Closed walks for free fermions on a graph of eight sites and 14 bonds

Each site has one fermion mode, and the number of particles is free. Enclose the lowest eigenvalue E₀ of
  (a) H = (c₁†c₂ + c₁†c₃ − c₁†c₄ + c₂†c₅ − c₂†c₆ + c₃†c₅ − c₃†c₇ − c₄†c₆ − c₄†c₇ − c₄†c₈ − c₅†c₈ − c₆†c₇ − c₆†c₈ − c₇†c₈ + h.c.)
  (b) H = (−c₁†c₂ − c₁†c₃ − c₁†c₄ − c₂†c₅ − c₂†c₆ − c₃†c₅ − c₃†c₇ − c₄†c₆ − c₄†c₇ − c₄†c₈ − c₅†c₈ − c₆†c₇ − c₆†c₈ − c₇†c₈ + h.c.) − c₁†c₁ − c₂†c₂ − c₃†c₃ + c₄†c₄ − c₅†c₅ + c₆†c₆ + c₇†c₇ + c₈†c₈
  (c) H = (−c₁†c₂ − c₁†c₃ − c₁†c₄ − c₂†c₅ − c₂†c₆ − c₃†c₅ − c₃†c₇ − c₄†c₆ − c₄†c₇ − c₄†c₈ − c₅†c₈ − c₆†c₇ − c₆†c₈ − c₇†c₈ + h.c.)

Bounds, including intermediate ones, are rounded outwards (lower ones down, upper ones up). Percentages come from the rounded numbers as printed.

(a) Let T be the one-particle matrix. Filling its negative levels gives E₀ = (tr T − S)/2, with S = tr |T|. S is bounded through the traces of powers of T, which are sums over closed walks. Here tr T = 0. Applied to each site's unit vector, T, T² and T³ give
  site 1 (and 2, 3, 5, in another order): (0, 1, 1, −1, 0, 0, 0, 0), (3, 0, 0, 0, 2, 0, 0, 1), (0, 5, 5, −4, −1, −1, −1, −2)
  site 4 (and 6, 7, 8): (−1, 0, 0, 0, 0, −1, −1, −1), (0, 0, 0, 4, 1, 2, 2, 2), (−4, −1, −1, −6, −2, −8, −8, −9)
Their squared norms add up to tr T² = 4·3 + 4·4 = 28, tr T⁴ = 4·14 + 4·29 = 172 and tr T⁶ = 4·73 + 4·267 = 1360. By Hölder's inequality, √((tr T²)³/tr T⁴) ≤ S ≤ √(n tr T²) for n sites. That is √(28³/172) ≤ S ≤ √(8·28), or 11.2972 ≤ S ≤ 14.9667.

By the rows' sums of absolute values, every level has a size x between 0 and 4. Sum over the levels a polynomial that is nonnegative there, and whose only odd power is x:
  (2x − 3)²(4 − x)(x + 7) = −4x⁴ + 139x² − 363x + 252, so S ≤ (−4·172 + 139·28 + 252·8)/363 = 1740/121 ≤ 14.3802
  (2x² − 9x + 8)²(4x² + 36x + 97) = 16x⁶ − 456x⁴ + 6033x² − 11664x + 6208, so S ≤ (16·1360 − 456·172 + 6033·28 + 6208·8)/11664 ≤ 13.8817
  x(2x − 5)²(4 − x)(36x² + 324x + 845) = −144x⁶ + 4504x⁴ − 56325x² + 84500x, so S ≥ (144·1360 − 4504·172 + 56325·28)/84500 ≥ 11.8136
Finally, E₀ = −S/2.

Hence −6.9409 ≤ E₀ ≤ −5.9068, a gap of 18% of the upper bound's depth below the spectrum's mean (at 0). Numerically (uncertified) E₀ ≈ −6.7314, so the upper bound has 80% of the slack.

(b) Here tr T = 0. Applied to each site's unit vector, T, T² and T³ give
  site 1 (and 2, 3, 5): (−1, −1, −1, −1, 0, 0, 0, 0), (4, 2, 2, 0, 2, 2, 2, 1), (−8, −10, −10, −9, −7, −3, −3, −5)
  site 4 (and 6, 7, 8): (−1, 0, 0, 1, 0, −1, −1, −1), (0, 2, 2, 5, 1, 0, 0, 0), (−9, −3, −3, 5, −5, −7, −7, −6)
So tr T² = 4·4 + 4·5 = 36, tr T⁴ = 4·37 + 4·34 = 284 and tr T⁶ = 4·437 + 4·283 = 2880. By Hölder's inequality, √(36³/284) ≤ S ≤ √(8·36), or 12.8172 ≤ S ≤ 16.9706.

Now x ≤ 5:
  (x − 2)²(5 − x)(x + 9) = −x⁴ + 57x² − 196x + 180, so S ≤ (−284 + 57·36 + 180·8)/196 = 802/49 ≤ 16.3674
  (x² − 5x + 5)²(x² + 10x + 30) = x⁶ − 35x⁴ + 575x² − 1250x + 750, so S ≤ (2880 − 35·284 + 575·36 + 750·8)/1250 = 15.712
  x(2x − 5)²(5 − x)(8x² + 80x + 225) = −32x⁶ + 1300x⁴ − 18125x² + 28125x, so S ≥ (32·2880 − 1300·284 + 18125·36)/28125 ≥ 13.3496
Finally, E₀ = −S/2.

Hence −7.856 ≤ E₀ ≤ −6.6748, a gap of 18% of the upper bound's depth below the spectrum's mean (at 0). Numerically E₀ ≈ −7.6056, so the upper bound has 79% of the slack.

(c) Here tr T = 0. Applied to each site's unit vector, T, T² and T³ give
  site 1 (and 2, 3, 5): (0, −1, −1, −1, 0, 0, 0, 0), (3, 0, 0, 0, 2, 2, 2, 1), (0, −7, −7, −8, −1, −3, −3, −6)
  site 4 (and 6, 7, 8): (−1, 0, 0, 0, 0, −1, −1, −1), (0, 2, 2, 4, 1, 2, 2, 2), (−8, −3, −3, −6, −6, −10, −10, −9)
So tr T² = 4·3 + 4·4 = 28, tr T⁴ = 4·22 + 4·37 = 236 and tr T⁶ = 4·217 + 4·435 = 2608. By Hölder's inequality, √(28³/236) ≤ S ≤ √(8·28), or 9.6445 ≤ S ≤ 14.9667.

Now x ≤ 4:
  (2x − 3)²(4 − x)(x + 7) = −4x⁴ + 139x² − 363x + 252, so S ≤ (−4·236 + 139·28 + 252·8)/363 = 4964/363 ≤ 13.6750
  (2x² − 9x + 8)²(4x² + 36x + 97) = 16x⁶ − 456x⁴ + 6033x² − 11664x + 6208, so S ≤ (16·2608 − 456·236 + 6033·28 + 6208·8)/11664 ≤ 13.0916
  x(2x − 5)²(4 − x)(36x² + 324x + 845) = −144x⁶ + 4504x⁴ − 56325x² + 84500x, so S ≥ (144·2608 − 4504·236 + 56325·28)/84500 ≥ 10.5290
Finally, E₀ = −S/2.

Hence −6.5458 ≤ E₀ ≤ −5.2645, a gap of 24% of the upper bound's depth below the spectrum's mean (at 0). Numerically E₀ ≈ −6.2361, so the upper bound has 76% of the slack.